The fourth gap of the optical superlattice −3 cos 2x − 6 cos 8x

An atom on the infinite line has H = −d²/dx² + V with V = −3 cos 2x − 6 cos 8x, of period π, in recoil units. Bound the gap between bands 4 and 5.

Bounds are rounded outwards (lower ones down, upper ones up). Percentages, and bounds on the gap for this V, come from the printed numbers.

V is even, so by Floquet theory gap n lies between the levels aₙ and bₙ that grow out of cos nx and sin nx. Here they are a₄ and b₄, of period π. Adding the amplitudes gives V ≥ v = −9.

a₄ is the third level among 1, cos 2x, cos 4x, …, where
V × 1 = −3 cos 2x − 6 cos 8x
V cos 2x = −1.5 − 1.5 cos 4x − 3 cos 6x − 3 cos 10x
V cos 4x = −1.5 cos 2x − 3 cos 4x − 1.5 cos 6x − 3 cos 12x
Twice the mean of f(H − E)g, for f and g up to cos 4x, is the matrix

  [−2E, −3, 0]
  [−3, 4 − E, −1.5]
  [0, −1.5, 13 − E]

At E = 13.26 its pivots in Gaussian elimination (exact in sign) are −26.5, −8.92 and −0.00778. As three are negative, min–max gives a₄ < 13.26. On the omitted waves H − E ≥ q² + v − E, where q ≥ 6 is the wave number. So the Schur complement is at least the matrix minus Σ uuᵀ/(q² + v − E), with u each wave's column of couplings. For the lower bound take E = 13.11:

omitted | u | denominator
cos 6x | (0, −3, −1.5) | 36 − 9 − 13.11 = 13.89
cos 8x | (−6, 0, 0) | 64 − 9 − 13.11 = 41.89
cos 10x | (0, −3, 0) | 100 − 9 − 13.11 = 77.89
cos 12x | (0, 0, −3) | 144 − 9 − 13.11 = 121.89

The entries that change are
(1, 1): −26.22 − 36/41.89 ≈ −27.079394
(2, 2): −9.11 − 9/13.89 − 9/77.89 ≈ −9.873496
(2, 3): −1.5 − 4.5/13.89 ≈ −1.823974
(3, 3): −0.11 − 2.25/13.89 − 9/121.89 ≈ −0.345824

The pivots become −27.1, −9.54 and 0.00286. As only two are negative, a₄ ≥ 13.11.

b₄ is the second level among sin 2x, sin 4x, sin 6x, …, where
V sin 2x = −1.5 sin 4x + 3 sin 6x − 3 sin 10x
V sin 4x = −1.5 sin 2x + 3 sin 4x − 1.5 sin 6x − 3 sin 12x
V sin 6x = 3 sin 2x − 1.5 sin 4x − 1.5 sin 8x − 3 sin 14x
Up to sin 6x the matrix is

  [4 − E, −1.5, 3]
  [−1.5, 19 − E, −1.5]
  [3, −1.5, 36 − E]

At E = 18.97 its pivots are −15.0, 0.180 and −0.351. As two are negative, b₄ < 18.97. For the lower bound take E = 18.88:

omitted | u | denominator
sin 8x | (0, 0, −1.5) | 64 − 9 − 18.88 = 36.12
sin 10x | (−3, 0, 0) | 100 − 9 − 18.88 = 72.12
sin 12x | (0, −3, 0) | 144 − 9 − 18.88 = 116.12
sin 14x | (0, 0, −3) | 196 − 9 − 18.88 = 168.12

The entries that change are
(1, 1): −14.88 − 9/72.12 ≈ −15.0048
(2, 2): 0.12 − 9/116.12 ≈ 0.0425
(3, 3): 17.12 − 2.25/36.12 − 9/168.12 ≈ 17.0042

The pivots become −15.0, 0.192 and 0.770. As only one is negative, b₄ ≥ 18.88.

So 5.62 ≤ b₄ − a₄ ≤ 5.86. With other numbers of waves in each sector:

waves | a₄ | b₄ | uncertainty/gap | time
3 | [13.11, 13.26] | [18.888, 18.967] | 4.0% | 2 ms
4 | [13.136, 13.213] | [18.888, 18.966] | 2.7% | 2 ms
5 | [13.136, 13.212] | [18.888, 18.966] | 2.7% | 2 ms
6 | [13.137, 13.209] | [18.89403, 18.89474] | 1.3% | 2 ms
7 | [13.14214, 13.14230] | [18.894066, 18.894082] | 0.0031% | 2 ms
8 | [13.142147, 13.142161] | [18.894066, 18.894081] | 0.00050% | 2 ms

The gap therefore lies in [5.751905, 5.751934]. Against b₄ ≈ 18.89407 (from a more precise calculation), the upper bound from three waves, 18.96648, is 0.07241 too high and the lower one, 18.88827, is 0.00580 too low. Using the smallest denominator throughout would leave it 0.17630 too low. Aronszajn's projection of V − v on the same waves leaves it 0.00526 too low.

Perturbatively, a₄ − b₄ is about twice the amplitude for scattering from wave number −4 to 4. Keeping only forward steps:
−4 → −2 → 0 → 2 → 4: (−1.5)×(−1.5)×(−1.5)×(−1.5)/(12×16×12) ≈ 0.00220
−4 → 4: −3
Twice their sum is about −6.00, which is 1.04 times the true value.

Changing one amplitude:

amplitude of cos 8x | a₄ − b₄
6 | [5.76, 5.77]
0 | [0.00432, 0.00433]
−3 | [−2.88, −2.87]
−6 | [−5.76, −5.75]
−12 | [−11.5, −11.4]
−18 | [−17.2, −17.1]

The change of sign proves that gap 4 closes for some amplitude between −3 and 0.